Pair creation of bosons on an open chain of three sites

The a are boson annihilation operators. Enclose the lowest eigenvalue E₀ of
  (a) H = 9a₁†a₁ + 9a₂†a₂ + 9a₃†a₃ + (4a₁a₂ + 4a₂a₃ + h.c.)
  (b) H = 7a₁†a₁ + 7a₂†a₂ + 8a₃†a₃ + (3a₁a₂ + 3a₂a₃ + h.c.)
  (c) H = 10a₁†a₁ + 7a₂†a₂ + 10a₃†a₃ + (3a₁a₂ + 3a₂a₃ + h.c.)
  (d) H = 14a₁†a₁ + 7a₂†a₂ + 14a₃†a₃ + (4a₁a₂ + 4a₂a₃ + h.c.)

Bounds are rounded outwards (lower ones down, upper ones up). Percentages come from the rounded numbers as printed.

(a) Write |A|² for A†A, and share each pair term between the squares of its two sites:
  |4a₁ + a₂†|² = 1 + 16a₁†a₁ + a₂†a₂ + (4a₁a₂ + h.c.)
  |a₁† + 4a₂ + a₃†|² = 2 + a₁†a₁ + 16a₂†a₂ + a₃†a₃ + (4a₁a₂ + a₃†a₁ + 4a₂a₃ + h.c.)
  |a₂† + 4a₃|² = 1 + a₂†a₂ + 16a₃†a₃ + (4a₂a₃ + h.c.)
Subtracting these from H with weights 1/2, 1/2, 1/2 leaves R, where
  2R = −4 + a₁†a₁ + a₃†a₃ − (a₃†a₁ + h.c.).
Its quadratic part is diagonally dominant, hence nonnegative, so E₀ ≥ −2.

For an upper bound, take (5 − a₁†a₂† − a₂†a₃†)|0⟩. With amplitudes v₀ and vᵢⱼ, pair couplings g and frequencies ω, the energy is 2v₀Σ gᵢⱼvᵢⱼ + Σ (ωᵢ + ωⱼ)vᵢⱼ² over the squared norm. So ⟨H⟩ = [10·(−8) + 18 + 18]/27 = −44/27 ≤ −1.6296.

Hence −2 ≤ E₀ ≤ −1.6296, a gap of 23% of the trial energy's depth below the vacuum (at 0). Numerically (uncertified) E₀ ≈ −2.0000, so the upper bound has all of the slack.

(b) Take
  |4a₁ + a₂†|² = 1 + 16a₁†a₁ + a₂†a₂ + (4a₁a₂ + h.c.)
  |a₁† + 4a₂ + a₃†|² = 2 + a₁†a₁ + 16a₂†a₂ + a₃†a₃ + (4a₁a₂ + a₃†a₁ + 4a₂a₃ + h.c.)
  |3a₂† + 14a₃|² = 9 + 9a₂†a₂ + 196a₃†a₃ + (42a₂a₃ + h.c.)
Subtracting these from H with weights 3/8, 3/8, 1/28 leaves R, where
  56R = −81 + 35a₁†a₁ + 17a₂†a₂ + 35a₃†a₃ − (21a₃†a₁ + h.c.).
Its quadratic part is diagonally dominant, hence nonnegative, so E₀ ≥ −81/56 ≥ −1.4465.

For an upper bound, take (5 − a₁†a₂† − a₂†a₃†)|0⟩. So ⟨H⟩ = [10·(−6) + 14 + 15]/27 = −31/27 ≤ −1.1481.

Hence −1.4465 ≤ E₀ ≤ −1.1481, a gap of 26% of the trial energy's depth below the vacuum (at 0). Numerically E₀ ≈ −1.3732, so the upper bound has 75% of the slack.

(c) Take
  |9a₁ + 2a₂†|² = 4 + 81a₁†a₁ + 4a₂†a₂ + (18a₁a₂ + h.c.)
  |a₁† + 6a₂ + a₃†|² = 2 + a₁†a₁ + 36a₂†a₂ + a₃†a₃ + (6a₁a₂ + a₃†a₁ + 6a₂a₃ + h.c.)
  |2a₂† + 9a₃|² = 4 + 4a₂†a₂ + 81a₃†a₃ + (18a₂a₃ + h.c.)
Subtracting these from H with weights 1/9, 1/6, 1/9 leaves R, where
  18R = −22 + 15a₁†a₁ + 2a₂†a₂ + 15a₃†a₃ − (3a₃†a₁ + h.c.).
Its quadratic part is diagonally dominant, hence nonnegative, so E₀ ≥ −11/9 ≥ −1.2223.

For an upper bound, take (6 − a₁†a₂† − a₂†a₃†)|0⟩. So ⟨H⟩ = [12·(−6) + 17 + 17]/38 = −1.

Hence −1.2223 ≤ E₀ ≤ −1, a gap of 22% of the trial energy's depth below the vacuum (at 0). Numerically E₀ ≈ −1.1345, so the upper bound has 61% of the slack.

(d) Take
  |26a₁ + 5a₂†|² = 25 + 676a₁†a₁ + 25a₂†a₂ + (130a₁a₂ + h.c.)
  |a₁† + 4a₂ + a₃†|² = 2 + a₁†a₁ + 16a₂†a₂ + a₃†a₃ + (4a₁a₂ + a₃†a₁ + 4a₂a₃ + h.c.)
  |5a₂† + 26a₃|² = 25 + 25a₂†a₂ + 676a₃†a₃ + (130a₂a₃ + h.c.)
Subtracting these from H with weights 1/52, 3/8, 1/52 leaves R, where
  104R = −178 + 65a₁†a₁ + 4a₂†a₂ + 65a₃†a₃ − (39a₃†a₁ + h.c.).
Its quadratic part is diagonally dominant, hence nonnegative, so E₀ ≥ −89/52 ≥ −1.7116.

For an upper bound, take (11 − 2a₁†a₂† − 2a₂†a₃†)|0⟩. So ⟨H⟩ = [22·(−16) + 21·4 + 21·4]/129 = −184/129 ≤ −1.4263.

Hence −1.7116 ≤ E₀ ≤ −1.4263, a gap of 20% of the trial energy's depth below the vacuum (at 0). Numerically E₀ ≈ −1.6541, so the upper bound has 80% of the slack.